A particle in a convex heptagon

The vertices are A(0, 0), B(5, 0), C(6, 1), D(6, 3), E(5, 4), F(2, 4) and G(0, 1). Bound the lowest eigenvalue λ of the continuum −∇² with hard walls.

Bounds are rounded outwards (lower ones down, upper ones up), and mean energies are rounded up. Gaps and errors come from the printed bounds.

Each side has a linear function d that vanishes on it, and a point's distance from it is d/|∇d|.

side | function | length | value at (3, 2) | length/distance
AB | d₁ = y | 5 | 2 | 5/2
BC | d₂ = y + 5 − x | √2 | 4 | 1/2
CD | d₃ = 6 − x | 2 | 3 | 2/3
DE | d₄ = 9 − x − y | √2 | 4 | 1/2
EF | d₅ = 4 − y | 3 | 2 | 3/2
FG | d₆ = 3x + 2 − 2y | √13 | 7 | 13/7
GA | d₇ = x | 1 | 3 | 1/3

The area is S = 20, the perimeter P = 17.434, and the last column adds up to Q = 7.8571. As d₁ + d₅ = 4, the inradius is R ≤ 4/(1 + 1) ≤ 2.000. With j = 2.4048255… the first zero of J₀, the classical inequalities for convex regions give:

name | inequality | bound
Hersch | λ ≥ (π/2R)² | 0.6168
Makai | λ ≥ (πP/4S)² | 0.4687
Faber–Krahn | λ ≥ πj²/S | 0.9084
Pólya–Szegő | λ ≤ j²Q/2S | 1.136
Pólya | λ ≤ (πP/2S)² | 1.875

Next, |∇ψ|² = (1/10)(∂xψ + 3∂yψ)² + (1/10)(3∂xψ − ∂yψ)². The longest chords in these directions are (4/3)×(1, 3) (between F and (2/3, 0)) and (18/11)×(3, −1) (between C and (12/11, 29/11)). On a chord t×v, the squared derivative along v costs at least π²/t², so λ ≥ π²(9/160 + 121/3240) ≥ 0.9237.

Barta's bound is the infimum of −∇²φ/φ for a positive φ. With φ = d₁ d₃^0.9 d₄^0.1 d₅^0.8 d₆^0.4 d₇^0.6 that ratio is

0.09/d₃² + 0.18/d₄² + 0.16/d₅² + 3.12/d₆² + 0.24/d₇² + 0.2/(d₁d₄) + 1.6/(d₁d₅) + 1.6/(d₁d₆) − 0.18/(d₃d₄) + 2.16/(d₃d₆) + 1.08/(d₃d₇) − 0.16/(d₄d₅) + 0.08/(d₄d₆) + 0.12/(d₄d₇) − 1.28/(d₅d₆) − 1.44/(d₆d₇).

Exact Bernstein coefficients on 17 triangles show it to be at least 0.721. At (3.4, 2.1), where d = (2.1, 3.7, 2.6, 3.5, 1.9, 8, 3.4), it is 0.7233. This bound is below Faber–Krahn's.

Crouzeix–Raviart elements prove λ₂ ≥ 2.11, so Temple's bound is mean − variance/(2.11 − mean). The trial states are d₁d₂d₃d₄d₅d₆d₇ times a polynomial. The mean energy and variance below belong to the polynomial that is best for Temple, and Rayleigh's upper bound has its own.

degree | terms | mean | variance | Temple | Rayleigh | gap/Rayleigh | time
0 | 1 | 1.184 | 0.526 | 0.615 | 1.184 | 48% | 10 ms
1 | 3 | 1.1082 | 0.348 | 0.760 | 1.079 | 30% | 10 ms
2 | 6 | 1.153 | 0.298 | 0.841 | 1.044 | 19% | 20 ms
4 | 15 | 1.1653 | 0.2395 | 0.911 | 1.028 | 11% | 30 ms
6 | 28 | 1.161 | 0.210 | 0.939 | 1.023 | 8.2% | 40 ms
8 | 45 | 1.1524 | 0.1863 | 0.957 | 1.02114 | 6.3% | 80 ms

Lehmann–Goerisch with 761 quintic finite-element functions gives 1.020314 ≤ λ ≤ 1.020317. Measured from the latter, Temple's error at degree 8 is about 77 times Rayleigh's. At G, with 146.3°, ψ grows as r^1.23, but these polynomials as r².